Relaxation rate of a birth–death process with saturable gain

A count n = 0, 1, 2, … rises by one at rate b(n) = 16(n + 1)/(n + 6) (saturable gain) and falls by one at rate d(n) = 2n + 16n/(n + 6) (decay + Michaelis–Menten removal). Bound the generator's gap Δ, with no cut-off on n.

Bounds are rounded outwards (lower ones down, upper ones up). Percentages come from the printed bounds.

For any observable f, the differences f(n+1) − f(n) decay under a tridiagonal matrix whose row n is −d(n), a(n) = b(n) + d(n+1), −b(n+1). Constants drop out, so its lowest level is Δ. A positive trial vector with successive ratios v(n) gives Chen's Barta-type bound Δ ≥ inf κ(n), κ = a(n) − d(n)/v(n−1) − b(n+1)v(n).
With v = 1, κ = (2n² + 26n + 100)/[(n + 6)(n + 7)], and runs 50/21, 16/7, 20/9, 98/45, 118/55, 70/33, …. Its infimum is the limit n → ∞, so Δ ≥ 2.
With v = 51/50, κ = (50n³ + 3192n² + 34786n + 122604)/[1275(n + 6)(n + 7)], and runs 2.290, 2.250, 2.237, 2.24, 2.253, 2.273, …. Its least value is at n = 2, so Δ ≥ 2.23.

From π(n+1)/π(n) = b(n)/d(n+1), the equilibrium π runs 0.429, 0.267, 0.152, 0.081, 0.040, 0.018, 0.0081, 0.0033, …, with median 1. Hardy's inequality gives Δ ≥ 1/(4B), where B is the largest product of a tail's probability and the resistance Σ1/(πb) between it and the median. From the unrounded π, the largest on each side are 1/b(0) = 3/8 for n = 0 and 0.152 × 1.91 for n ≥ 3. So Δ ≥ 1/(4 × 0.375) ≥ 0.666.

To force κ ≥ x, take p(n) = b(n+1)v(n) from the pivots p(n) = a(n) − x − b(n)d(n)/p(n−1):
n | b | d | a | p at x = 2.25, rounded down | at 2.27, up
0 | 8/3 | 0 | 146/21 | 4.7 | 4.69
1 | 32/7 | 30/7 | 88/7 | 6.15 | 6.13
2 | 6 | 8 | 52/3 | 7.27 | 7.24
3 | 64/9 | 34/3 | 968/45 | 8.17 | 8.11
4 | 8 | 14.4 | 278/11 | 8.92 | 8.8
5 | 96/11 | 190/11 | 316/11 | 9.57 | 9.33
6 | 28/3 | 20 | 1246/39 | 10.1 | 9.68
7 | 128/13 | 294/13 | 3184/91 | 10.6 | 9.72
8 | 72/7 | 176/7 | 1326/35 | 11.2 | 9.01
9 | 32/3 | 27.6 | 122/3 | 12.1 | 5.73
10 | 11 | 30 | 737/17 | 13.8 | −16.5
11 | 192/17 | 550/17 | 2344/51 | – | –
As p(10) ≥ (6/5)b(11), continue with v = 6/5. Then κ(11 + j) − 2.25 ≥ (20j + 173)/60 ≥ 0, so Δ ≥ 2.25. The pivot −16.5 shows that a finite block has a level at or below 2.27, so Δ ≤ 2.27.

The same two tests, with x optimized:
pivots kept | tail v | Δ ≥ | Δ ≤ | width over the best upper bound | seconds
2 | 51/50 | 2.236 | 4.52 | 101% | 0.1
5 | 51/50 | 2.2559 | 2.63 | 17% | 0.1
7 | 51/50 | 2.2575 | 2.359 | 4.5% | 0.1
9 | 51/50 | 2.25848 | 2.281 | 1.0% | 0.1
11 | 51/50 | 2.25876 | 2.2626 | 0.17% | 0.1
14 | 51/50 | 2.25882 | 2.25901 | 0.0084% | 0.1
16 | 51/50 | 2.25883 | 2.25885 | <0.001% | 0.1

So 2.25883 ≤ Δ ≤ 2.25885, a width of under 0.001% of the upper bound. Hardy reaches 29% of that bound, and v = 51/50 reaches 99%. The test function n has ⟨b⟩/Var n ≈ 4.46/1.97, about 1.00 times that bound (uncertified).